Tangent bounds for a 3D quantum dot with 14 electrons (12 up, 2 down) at coupling 4

In the 3D continuum and in oscillator units, 14 electrons (12 up, 2 down) have H = Σ (pᵢ² + rᵢ²)/2 + Σ 4/rᵢⱼ, with 91 pairs. Bound the lowest energy E.

Final and intermediate bounds are rounded outwards (lower ones down, upper ones up), with their coefficients rounded in the safe direction. Gaps come from the printed bounds.

1. No repulsion. The shells hold 1, 3, 6, 2 up and 1, 1 down, with 22 quanta in all, so E ≥ 22 + 21 = 43.

2. One tangent. 1/r is convex in r², so 1/r ≥ 3/(2d) − r²/(2d³) for any d > 0, which leaves a solvable oscillator. The sum of rᵢⱼ² is the particle number times the sum of squared distances from the centre of mass, so only the relative modes soften, to a frequency Ω. Here Ω² = 1 − 56/d³ and the constant is 546/d. Filling shells, the relative modes give at least (83/2)Ω. At and near the optimized d:
d = 4: Ω = √(1 − 56/4³) ≥ 0.3535 and E ≥ 3/2 + (83/2)·0.3535 + 546/4 ≥ 152.6
d = 5.1: Ω = √(1 − 56/5.1³) ≥ 0.7601 and E ≥ 3/2 + (83/2)·0.7601 + 546/5.1 ≥ 140.1

3. A tangent for each kind of pair. Take d = 4 for the 24 ↑↓ pairs, 4.1 for the 66 ↑↑ pairs and 4 for the one ↓↓ pair.
The ↑ and ↓ clouds oscillate against each other at √(1 − 56/4³) ≥ 0.3535.
Within ↑ there are at least 75/2 quanta with zero-point motion, at √(1 − 48/4.1³ − 8/4³) ≥ 0.4225.
Within ↓ there are at least 5/2 quanta with zero-point motion, at √(1 − 8/4³ − 48/4³) ≥ 0.3535.
E ≥ 3/2 + (3/2)·0.3535 + (75/2)·0.4225 + (5/2)·0.3535 + 144/4 + 396/4.1 + 6/4 ≥ 152.8.

4. Onsager's smearing. Smear each electron over a ball of radius 0.41R, which can only lower the repulsion, and add an opposite ball of charge 14 and radius R at their centre of mass. The field's energy is positive, a ball's own is 0.6Q²/radius, and the big one's potential at a distance s is at least 14(3R² − s²)/(2R³). So Σ 1/rᵢⱼ ≥ C/R − Σ rᵢⱼ²/(2R³), with C = 1.5·14² − 0.3·14²·0.41² − 0.6·14² − 0.6·14/0.41 ≥ 146.0, where step 2 had 136.5.
R = 4: Ω = √(1 − 56/4³) ≥ 0.3535 and E ≥ 3/2 + (83/2)·0.3535 + 584/4 ≥ 162.1

5. A determinant. Fill the unit oscillator's orbitals, labelled by Cartesian quanta: (0,0,0) (1,0,0) (0,1,0) (0,0,1) (2,0,0) (1,1,0) (1,0,1) (0,2,0) (0,1,1) (0,0,2) (2,0,1) (1,1,1) for spin up; (0,0,0) (0,1,0) for spin down. The pair distribution follows from the form factors ⟨a|e^(ik·r)|b⟩, quoted without e^(−x/2), where x = k²/2. Each mode contributes the Laguerre polynomial Lₙ(y) on the diagonal, and the squared modulus (m!/n!)y^(n−m)[Lₘ^(n−m)(y)]² between m < n quanta, with y half the square of that component of k.
Averaged over directions, the square of the diagonal form factors' sum is 196 − 616x/3 + 80x² − 506x³/35 + 404x⁴/315 − 188x⁵/3465 + 67x⁶/60060.
Exchange removes the sum of all squared moduli, 12 + 5.8x² − 20x³/21 + 19x⁴/70 − x⁵/693 + 67x⁶/60060 (spin up) and 2 + x²/5 (spin down).
Halving the rest, Σ⟨e^(ik·rᵢⱼ)⟩ = (91 − 308x/3 + 37x² − 709x³/105 + 91x⁴/180 − 61x⁵/2310)e^(−x). By Fourier transformation, xʲe^(−x) adds to ⟨rˢ⟩ the Gaussian's value times (−s/2)(1 − s/2)…(j − 1 − s/2).
In Σ⟨1/rᵢⱼ⟩ the powers of x count as 1, 1/2, 3/4, 15/8, … times √(2/π), which gives (91 − 154/3 + 111/4 − 709/56 + 637/192 − 549/704)·√(2/π) ≤ 45.714.
No particle can lose a quantum, so the centre of mass is in its ground state, and the relative motion has the oscillator energy 22 + 39/2 = 83/2, half of it kinetic.

6. The upper bound. Stretching only the relative coordinates by t gives ⟨H⟩ ≤ 3/2 + 83/(4t²) + 83t²/4 + 182.86/t. At t = 1.7, E ≤ 176.3.

Result: 162.1 ≤ E ≤ 176.3. Relative to the trial energy's rise above step 1, 133.3, the gaps are 17.8% (one tangent), 17.6% (tangents by spin) and 10.7% (Onsager). The trial state's pairs have an rms distance of 1.7·√(14·(83/2)/91) ≈ 4.30 and a mean 1/r of 0.296, where step 2's tangent at d = 4 credits them with 0.231.

The smearing and the same determinant at other couplings, with gaps relative to the upper bound's rise above 43:
Coupling 0.8: 72.301 ≤ 3/2 + (83/2)·√(1 − 11.2/2.87³) + 116.8/2.87 ≤ E ≤ 3/2 + (83/4)(1.2² + 1/1.2²) + 36.5712/1.2 ≤ 76.266, a gap of 11.9%
Coupling 2.4: 120.91 ≤ 3/2 + (83/2)·√(1 − 33.6/3.5³) + 350.4/3.5 ≤ E ≤ 3/2 + (83/4)(1.5² + 1/1.5²) + 109.7136/1.5 ≤ 130.56, a gap of 11.0%
Coupling 6: 207.77 ≤ 3/2 + (83/2)·√(1 − 84/4.5³) + 876/4.5 ≤ E ≤ 3/2 + (83/4)(1.9² + 1/1.9²) + 274.284/1.9 ≤ 226.52, a gap of 10.2%
Coupling 10: 287.10 ≤ 3/2 + (83/2)·√(1 − 140/5.3³) + 1460/5.3 ≤ E ≤ 3/2 + (83/4)(2.25² + 1/2.25²) + 457.14/2.25 ≤ 313.82, a gap of 9.9%
Coupling 20: 450.6 ≤ 3/2 + (83/2)·√(1 − 280/6.6³) + 2920/6.6 ≤ E ≤ 3/2 + (83/4)(2.8² + 1/2.8²) + 914.28/2.8 ≤ 493.4, a gap of 9.5%